Ground-state bootstrap of a soft mode with three components

On the whole of ℝ³, with ħ = 1, H = ½(p_x² + p_y² + p_z²) + V and
  V = 3(x² + y² + z²) + (x² + y² + z²)² − 3(xy + yz + xz) − 0.5xy.
Bound the ground energy E₀ on both sides.

Bounds, including derived ones, are rounded outwards (lower ones down, upper ones up). Widths, growth factors and percentages come from the printed numbers, and keep two significant digits.

Expanded, V = x⁴ + 2x²y² + 2x²z² + y⁴ + 2y²z² + z⁴ + 3x² − 3.5xy − 3xz + 3y² − 3yz + 3z². The ground state is invariant under (x, y, z) → (−x, −y, −z) and (x, y) → (y, x). The partial derivatives of V are
  V_x = 4x³ + 4xy² + 4xz² + 6x − 3.5y − 3z
  V_y = 4x²y + 4y³ + 4yz² − 3.5x + 6y − 3z
  V_z = 4x²z + 4y²z + 4z³ − 3x − 3y + 6z
Stationarity, ⟨[H, O]⟩ = 0, gives
  O = xp_x: ⟨p_x²⟩ = 4⟨x⁴⟩ + 4⟨x²y²⟩ + 4⟨x²z²⟩ + 6⟨x²⟩ − 3.5⟨xy⟩ − 3⟨xz⟩
  O = zp_z: ⟨p_z²⟩ = 4⟨x²z²⟩ + 4⟨y²z²⟩ + 4⟨z⁴⟩ − 3⟨xz⟩ − 3⟨yz⟩ + 6⟨z²⟩
  O = xp_z − zp_x: −3⟨x²⟩ − 3⟨xy⟩ + 3.5⟨yz⟩ + 3⟨z²⟩ = 0
  O = yp_z − zp_y: −3⟨xy⟩ + 3.5⟨xz⟩ − 3⟨y²⟩ + 3⟨z²⟩ = 0
So E₀ = ⟨ε⟩, with ε = 3x⁴ + 6x²y² + 6x²z² + 3y⁴ + 6y²z² + 3z⁴ + 6x² − 7xy − 6xz + 6y² − 6yz + 6z².

Every state has ⟨O†O⟩ ≥ 0, and the ground state also has ⟨O†[H, O]⟩ ≥ 0, as O cannot lower its energy. For O = ∂_x + W, with a polynomial W, these are ⟨P⟩ ≥ 0 and ⟨N⟩ ≥ 0, where
  P = xV_x + W² − W_x, N = ½V_xx − 2WV_x + 0.5|∇W|², and likewise in the other variables.

From below:
  O = ∂_x + 2.8x − 0.7y − 0.6z: P₁ = 4x⁴ + 4x²y² + 4x²z² + 13.84x² − 7.42xy − 6.36xz + 0.49y² + 0.84yz + 0.36z² − 2.8
  O = ∂_y − 0.7x + 2.8y − 0.6z: P₂ = 4x²y² + 4y⁴ + 4y²z² + 0.49x² − 7.42xy + 0.84xz + 13.84y² − 6.36yz + 0.36z² − 2.8
  O = ∂_z − 0.6x − 0.6y + 2.8z: P₃ = 4x²z² + 4y²z² + 4z⁴ + 0.36x² + 0.72xy − 6.36xz + 0.36y² − 6.36yz + 13.84z² − 2.8
  ε − 0.5P₁ − 0.5P₂ − 0.5P₃ = x⁴ + 2x²y² + 2x²z² + y⁴ + 2y²z² + z⁴ − 1.345x² + 0.06xy − 0.06xz − 1.345y² − 0.06yz − 1.28z² + 4.2
This equals 3.72 + vᵀGv, where the positive pivots of G's Gaussian elimination show that it is a sum of squares:
  v = (z², yz, y², xz, xy, x², 1), G = [1, 0, 0.89, 0, −0.06, 0.89, −0.64; 0, 0.22, 0, 0.06, −0.043, 0.04, −0.03; 0.89, 0, 1, 0.043, 0, 0.95, −0.6725; 0, 0.06, 0.043, 0.22, −0.04, 0, −0.03; −0.06, −0.043, 0, −0.04, 0.1, 0, 0.03; 0.89, 0.04, 0.95, 0, 0, 1, −0.6725; −0.64, −0.03, −0.6725, −0.03, 0.03, −0.6725, 0.48], pivots ≈ 1.0, 0.22, 0.21, 0.19, 0.066, 0.069, 0.0064
Hence E₀ ≥ 3.72.

From above:
  O = ∂_x + 3.4x: N₄ = −27.2x⁴ − 27.2x²y² − 27.2x²z² − 34.8x² + 23.8xy + 20.4xz + 2y² + 2z² + 8.78
  O = ∂_y + 3.4y: N₅ = −27.2x²y² − 27.2y⁴ − 27.2y²z² + 2x² + 23.8xy − 34.8y² + 20.4yz + 2z² + 8.78
  O = ∂_z + 3.4z: N₆ = −27.2x²z² − 27.2y²z² − 27.2z⁴ + 2x² + 20.4xz + 2y² + 20.4yz − 34.8z² + 8.78
  −ε − 0.15N₄ − 0.15N₅ − 0.15N₆ = 1.08x⁴ + 2.16x²y² + 2.16x²z² + 1.08y⁴ + 2.16y²z² + 1.08z⁴ − 1.38x² − 0.14xy − 0.12xz − 1.38y² − 0.12yz − 1.38z² − 3.951
This equals −4.49 + vᵀGv:
  v = (z², yz, y², xz, xy, x², 1), G = [1.08, 0, 0.9, 0, 0.1, 0.9, −0.69; 0, 0.36, 0, −0.1, −0.1, 0.1, −0.06; 0.9, 0, 1.08, 0.1, 0, 0.9, −0.69; 0, −0.1, 0.1, 0.36, −0.1, 0, −0.06; 0.1, −0.1, 0, −0.1, 0.36, 0, −0.07; 0.9, 0.1, 0.9, 0, 0, 1.08, −0.69; −0.69, −0.06, −0.69, −0.06, −0.07, −0.69, 0.539], pivots ≈ 1.1, 0.36, 0.33, 0.30, 0.27, 0.23, 0.013
Hence E₀ ≤ 4.49.

Give weight 1 to x, y and z and weight 2 to each momentum. Both conditions, for all O up to a total weight, and stationarity, for products of two such O, form a semidefinite program in the moments. Its least and greatest ⟨H⟩ bound E₀, and its duals are checked exactly. The width between the bounds is relative to the zero-point energy, E₀ − min V ≈ 4.00.

constraints | free moments | lower | upper | width | seconds
⟨V⟩ with position moments only | 13 | −0.0072 | none | — | 0.02
weight 2, without ⟨O†[H, O]⟩ ≥ 0 | 12 | 3.76 | none | — | 0.03
weight 2 (13 operators) | 12 | 3.76 | 4.36 | 0.15 | 0.05
weight 3 (32 operators) | 32 | 3.9949 | 4.019 | 0.0060 | 0.1
weight 4 (71 operators) | 65 | 3.9963175 | 3.99645 | 3.3×10⁻⁵ | 0.9
weight 5 (140 operators) | 129 | 3.99632218 | 3.99632224 | 1.5×10⁻⁸ | 10

Trial states give E₀ ≤ 4.163 (Hartree product) and E₀ ≤ 3.99632220 (24 oscillator states a variable). The bootstrap's upper bound passes the first at weight 3.

With constraints left out at weight 4, each bound's distance from the opposite end of the best interval, [3.99632218, 3.99632220], grows by the factor in brackets:

restriction | lower | upper
momenta appear in no product | 3.9914 (×1000) | 4.35 (×2800)
⟨O†O⟩ only without momenta | 3.962 (×7300) | 4.0042 (×62)
⟨O†[H, O]⟩ ≥ 0 only to weight 3, stationarity kept | 3.9949 (×300) | 4.019 (×180)
⟨O†O⟩ only to weight 3 | 3.99575 (×120) | 4.0003 (×31)
no O of weight 4 acts on x or y | 3.99564 (×150) | 4.016 (×150)

The same constraints bound other means. The further columns are uncertified.

mean of | certified at weight 4 | a loose optimum at weight 2, without ⟨O†[H, O]⟩ ≥ 0 | Hartree product state
x² | [0.18346, 0.18352] | 0.2119 | 0.16
z² | [0.18098, 0.18103] | 0.21 | 0.16
xy | [0.04321, 0.04328] | 0.068 | 0 within 10⁻⁴
yz | [0.03917, 0.03923] | 0.062 | 0 within 10⁻⁴
x⁴ | [0.09646, 0.09650] | 0.07976 | 0.079
p_x² | [1.49490, 1.49497] | 1.38 | 1.52

The loose optimum has ⟨x⁴⟩/⟨x²⟩² = 1.78, while the true ratio is in [2.864, 2.868]. The variance of z is at least 0.18, so the dipole sum rule makes its polarizability at least 4 × 0.18² ≥ 0.129. A Gaussian with variances 0.16, 0.16 and 0.16 gives E₀ ≤ 4.168, above the best upper bound by 4.3% of the zero-point energy.